Eight spin-polarized electrons on Haldane's sphere at 2l = 25 with gate-screened repulsion in the n = 2 level

N = 8 spin-polarized electrons share the 26 orbitals of one Landau level on a sphere, a finite shell with l = 25/2. That is one flux quantum below the value 2l = (7/2) N − 2 of Jain's ν = 2/7 state. With n_m the number of pairs of angular momentum 2l − m (m odd), and Haldane's pseudopotentials V_m as coefficients,
H = 0.2248 n₁ + 0.1978 n₃ + 0.1492 n₅ + 0.0934 n₇ + 0.0688 n₉ + 0.0548 n₁₁ + 0.046 n₁₃ + 0.0402 n₁₅ + 0.0362 n₁₇ + 0.0335 n₁₉ + 0.0317 n₂₁ + 0.0306 n₂₃ + 0.0302 n₂₅.
These are the rounded values for 1/r − 1/√(r² + 16) (in units of e²/εℓ) in the n = 2 Landau level, with r the chord in magnetic lengths ℓ and radius √(21/2). There is no neutralizing background. Bound the ground-state energy E.

Bounds are rounded outwards (lower ones down, upper ones up), and the certificate's constant down. Gaps come from the printed numbers.

The 13 numbers n_m ≥ 0 sum to 28. Spread evenly over the pair states they give 3.176, the mean energy of all 1,562,275 states. The occupations 11000000000000111111000000 of the L_z orbitals give E ≤ 2.729. An unrestricted determinant (0.2 s) gives E ≤ 2.652. The best vector in 33,885 occupation states (2 s) gives E ≤ 2.592. Gaps to the best upper bound are given as shares of the 0.584 gained below that mean.

Minimizing ⟨H⟩ over mean n_m, under conditions that every state obeys, bounds E from below. The rank-k density multipole has the square G_k = 8 + 2 Σ R_k(m) n_m ≥ 0, where the 6j symbol in R_k(m) = 26(−1)^m{25/2 25/2 25−m; 25/2 25/2 k} makes it a polynomial in x = (25 − m)(26 − m)/337.5 − 1: R₁ = x, R₂ = (675 x² + 2 x − 225)/448.
With G₁ alone, the minimum 2.096 has n₇ = 242/35 and n₉ = 738/35, where R₁ ≈ 0.013, −0.194 and G₁ = 0. Dually, with rounded multipliers, every V_m ≥ 0.0918 + 0.1186 R₁, and Σ R_k n_m ≥ −4, so E ≥ 28·0.0918 − 4·0.1186 ≥ 2.096.
With G₁ and G₂ alone, the minimum 2.460 has n₁ ≈ 4.25, n₉ ≈ 20.40 and n₂₅ ≈ 3.35, where R₂ ≈ 0.413, −0.446, 1.000 and G₁ = G₂ = 0. Dually, again with rounded multipliers, every V_m ≥ 0.1114 + 0.1234 R₁ + 0.0420 R₂, so E ≥ 28·0.1114 − 4·0.1654 ≥ 2.457.
With G₁, …, G₅ alone, the minimum 2.483 has n₁ ≈ 3.71, n₇ ≈ 6.53, n₉ ≈ 12.58 and n₁₉ ≈ 5.18, where R₅ ≈ −0.438, 0.053, −0.297, 0.195 and G₁ = G₂ = G₅ = 0.
With G₁, …, G₆ alone, the minimum 2.490 has n₁ ≈ 2.26, n₇ ≈ 17.35, n₉ ≈ 2.59, n₁₇ ≈ 1.15, n₂₃ ≈ 3.95 and n₂₅ ≈ 0.701, where R₆ ≈ −0.461, −0.315, −0.129, −0.367, 0.649, 1.000 and G₁ = G₂ = G₃ = G₅ = G₆ = 0.
Each row gives the bound, and the multipole that its minimum violates most, both from unrounded n_m.
conditions | E ≥ | gap | worst multipole | time
G_k, k ≤ 1 | 2.096 | 85% | G₂ = −18 | <1 ms
G_k, k ≤ 2 | 2.460 | 23% | G₅ = −15 | <1 ms
G_k, k ≤ 3 | 2.460 | 23% | G₅ = −15 | <1 ms
G_k, k ≤ 4 | 2.460 | 23% | G₅ = −15 | <1 ms
G_k, k ≤ 5 | 2.483 | 19% | G₆ = −6.6 | <1 ms
G_k, k ≤ 6 | 2.490 | 17% | G₁₆ = −3.2 | 1 ms
G_k, k ≤ 8 | 2.490 | 17% | G₁₆ = −3.9 | 1 ms
G_k, k ≤ 10 | 2.490 | 17% | G₁₆ = −3.9 | 2 ms
G_k, k ≤ 12 | 2.490 | 17% | G₁₆ = −3.9 | 2 ms
G_k, k ≤ 16 | 2.490 | 17% | G₁₇ = −0.50 | 4 ms
G_k, k ≤ 20 | 2.491 | 17% | all ≥ 0 | 7 ms
Onsager's choice, subtracting the potential's own multipole expansion, gives 1.518 (gap 184%).

A rounded certificate for the full linear program subtracts
0.062 G₁ + 0.0213 G₂ + 0.0027 G₅ + 0.0014 G₆ + 0.0001 G₁₆ + 0.0008 G₁₇ + 0.0007 G₁₈
from H, leaving the constant −0.71200 and pair energies ≥ 0.11420. So E ≥ 28·0.11420 − 0.71200 ≥ 2.485. The best trial state's excess of 0.107 over that sits, by unrounded values, in n₅ (43%), G₂ (19%), n₃ (9%), G₅ (9%), G₆ (5%) and G₁₇ (4%), with the other 11% in smaller terms. The unrounded certificate, which isn't printed, proves the stronger 2.491.

For cubic O, O†O + OO† has no three-body part, so it constrains the n_m too. Its positivity for O = a†a†a† (T1: 33 blocks up to 4×4, 50 ms) leaves the bound as it is. Adding O = a†a†a (T2: 37 blocks up to 13×13, 0.1 s) gives 2.540 (gap 8.9%). In all, 2.540 ≤ E ≤ 2.592, with the lower bound from the run with T2, whose own certificate isn't printed.

The mean n_m for m ≤ 19 at each optimum, and the structure factor from all the unrounded n_m (uncertified):
m | x | spread evenly | linear program | + T1, T2 | best trial
1 | 0.78 | 4.22 | 2.63 | 4.47 | 3.94
3 | 0.50 | 3.88 | 0 | 0.29 | 0.37
5 | 0.24 | 3.53 | 0 | 0.00 | 2.22
7 | 0.01 | 3.19 | 15.06 | 6.66 | 4.33
9 | −0.19 | 2.84 | 4.02 | 3.51 | 4.48
11 | −0.38 | 2.50 | 0.35 | 5.25 | 4.89
13 | −0.54 | 2.15 | 0 | 3.44 | 3.29
15 | −0.67 | 1.81 | 0.90 | 2.71 | 2.21
17 | −0.79 | 1.46 | 1.17 | 1.39 | 1.38
19 | −0.88 | 1.12 | 0 | 0.29 | 0.62
G_k/8 for k = 1, …, 12, linear program: 0, 0, 0.38, 3.15, 0, 0, 0.05, 2.48, 0.61, 0.65, 0.10, 1.38.
+ T1, T2: 0.01, 0.10, 2.25, 0.76, 0.29, 0.30, 0.51, 1.00, 0.92, 0.69, 0.59, 0.98.
Best trial: 0.00, 0.12, 1.97, 0.83, 0.42, 0.51, 0.61, 0.71, 0.86, 0.95, 0.89, 0.95.

Adding ⟨H⟩ ≤ 2.592 and extremizing each quantity proves that every ground state has 2.69 ≤ ⟨n₁⟩ ≤ 5.03, ⟨n₃⟩ ≤ 2.58, 7.66 ≤ ⟨G₃⟩ ≤ 18.58 and G₁ ≤ 0.868. As L(L + 1) = 168.75 G₁, its angular momentum is L ≤ 11, out of a possible 72.